Freezing one spin at a time: a lower bound for a C₁₄H₁₄ dianion with one hexagon in the Hubbard model

The neutral parent is C₁₄H₁₄, with the SMILES [CH2]C(=C)C(=C)C(=C)c1ccc([CH2])cc1. Its 14 carbons, numbered in that order, have one π orbital each, and the 14 bonds are 1–2–3, 4–5, 6–7, 8–9–10–11–12, 13–14, 2–4, 4–6, 6–8, 8–14 and 11–13. The Hamiltonian is H = −t Σ hᵢⱼ + U Σ nᵢ↑nᵢ↓, where hᵢⱼ = Σσ (c†ᵢσ cⱼσ + h.c.) hops along a bond. Here t = 1 and U = 4, so energies are in units of t.

We bound E₀, the lowest energy of this finite lattice model with 16 π electrons, from below using only 14×14 matrices.

Bounds are rounded outwards (lower ones down, upper ones up), unless marked “about”. Gaps and percentages come from the printed numbers.

The Hückel levels are ±2.3073, ±2, ±1.5356, ±1 (twice), ±0.5645 and 0 (twice), so 16 free electrons close a shell below a gap of 0.5645. Minimizing the one-body part and the interaction separately gives about −8.81. From above, the best determinant found, which breaks spin symmetry with |n↑ − n↓| up to 0.86, gives −0.050 and a matrix-product state of bond dimension 200 gives E₀ ≤ −1.830, a correlation energy of 1.780.

Every multiplet has a state with eight electrons of each spin. Write H = H↑ + H↓, where H↑ has the up spins' one-body terms and half of the interaction. The down electrons don't move in H↑ (a Falicov–Kimball model), so its minimum is found by freezing them on eight atoms, raising those by 2, and filling the lowest eight levels. H↓ has the same minimum. There are 3,003 patterns, in 1,355 symmetry classes, and all were bounded in interval arithmetic in 0.1 s. These are the lowest eight and the highest two. A bond is cut if just one of its ends holds a frozen electron.

frozen on | equivalent patterns | bonds cut | moving electrons there | energy ≥
{2, 4, 5, 6, 8, 9, 11, 14} | 1 | 8 | 2.71 | −1.8757
{2, 5, 6, 8, 9, 10, 11, 14} | 2 | 9 | 2.75 | −1.8133
{2, 4, 5, 6, 9, 10, 11, 14} | 2 | 9 | 2.75 | −1.8132
{2, 5, 6, 9, 10, 11, 13, 14} | 1 | 10 | 2.78 | −1.7653
{2, 4, 6, 7, 8, 9, 11, 14} | 1 | 8 | 2.76 | −1.7276
{2, 5, 6, 8, 9, 10, 11, 13} | 2 | 9 | 2.76 | −1.7195
{2, 4, 5, 6, 7, 9, 11, 14} | 1 | 10 | 2.83 | −1.6899
{2, 5, 6, 7, 8, 9, 11, 14} | 1 | 10 | 2.82 | −1.6874
{1, 3, 5, 7, 8, 10, 12, 13} | 1 | 12 | 3.26 | −0.3305
{1, 3, 5, 7, 9, 10, 12, 13} | 2 | 9 | 3.19 | −0.3218

With {2, 4, 5, 6, 8, 9, 11, 14} frozen, the filled levels are −1.229, −0.869, −0.572, −0.414, −0.175, 0, 0.536 and 0.848, and the next is 2.178. Before rounding, the filled levels add up to the table's first energy, so E₀ ≥ 2×(−1.8757) = −3.7514. That closes 72% of the distance from −8.81 to the upper bound and leaves 108% of the correlation energy.

Nothing yet makes the frozen and the moving electrons share one density, as the two spins do at Sᶻ = 0 in any multiplet. Adding Σ wᵢ(nᵢ↑ − nᵢ↓) to H↑ and subtracting it from H↓ leaves H unchanged, and keeps the halves mirror images. A moving electron now pays wᵢ and a frozen one −wᵢ. The table gives mean densities per spin and atom for the pattern above, each rounded on its own, and tuned values of w, with w₁ = 0.

equivalent atoms | frozen | moving | trial state | w
1, 3 | 0 | 0.91 | 0.54 | 0
2 | 1 | 0.27 | 0.57 | −0.21
4 | 1 | 0.53 | 0.63 | −0.19
5 | 1 | 0.28 | 0.60 | −0.04
6 | 1 | 0.30 | 0.58 | −0.18
7 | 0 | 0.90 | 0.58 | −0.02
8 | 1 | 0.53 | 0.59 | −0.19
9, 14 | 1 | 0.27 | 0.55 | −0.15
10, 13 | 0 | 0.83 | 0.56 | −0.13
11 | 1 | 0.25 | 0.57 | −0.21
12 | 0 | 0.91 | 0.59 | 0.02

lowest patterns now | bonds cut | filled levels' sum ≥ | Σw over the pattern | energy ≥
{1, 2, 3, 4, 5, 7, 8, 11} | 8 | −2.1741 | −0.86 | −1.3141
{1, 2, 3, 5, 6, 7, 8, 11} | 8 | −2.1630 | −0.85 | −1.3130
{1, 3, 4, 5, 6, 7, 8, 11} | 8 | −2.1428 | −0.83 | −1.3128
{1, 2, 5, 6, 7, 9, 12, 13} | 10 | −2.0225 | −0.71 | −1.3125
{1, 4, 7, 9, 10, 11, 13, 14} | 8 | −2.2924 | −0.98 | −1.3124
{1, 4, 5, 6, 7, 9, 12, 13} | 8 | −2.0018 | −0.69 | −1.3118

So E₀ ≥ 2×(−1.3141) = −2.6282, and the gap shrinks by 58%, to 45% of the correlation energy. For other U and electron numbers N the same steps give:

U | N | a lowest pattern at w = 0 | bonds cut | E₀ ≥ | with tuned w | E₀ ≤ (determinant)
−4 | 16 | {1, 3, 4, 7, 8, 10, 12, 13} | 14 | −41.120 | −40.635 | −38.445
0.5 | 16 | {2, 4, 5, 6, 8, 9, 11, 14} | 8 | −14.846 | −14.569 | −14.469
2 | 16 | {2, 4, 5, 6, 8, 9, 11, 14} | 8 | −9.611 | −8.736 | −7.534
8 | 16 | {2, 4, 5, 6, 8, 9, 11, 14} | 8 | 6.120 | 7.280 | 10.501
16 | 16 | {2, 4, 5, 6, 8, 9, 11, 14} | 8 | 23.501 | 24.352 | 27.549
4 | 14 | {2, 4, 7, 8, 10, 12, 13} | 13 | −8.918 | −8.918 | −6.445
4 | 18 | {2, 4, 6, 8, 9, 10, 11, 13, 14} | 5 | 2.570 | 4.284 | 6.760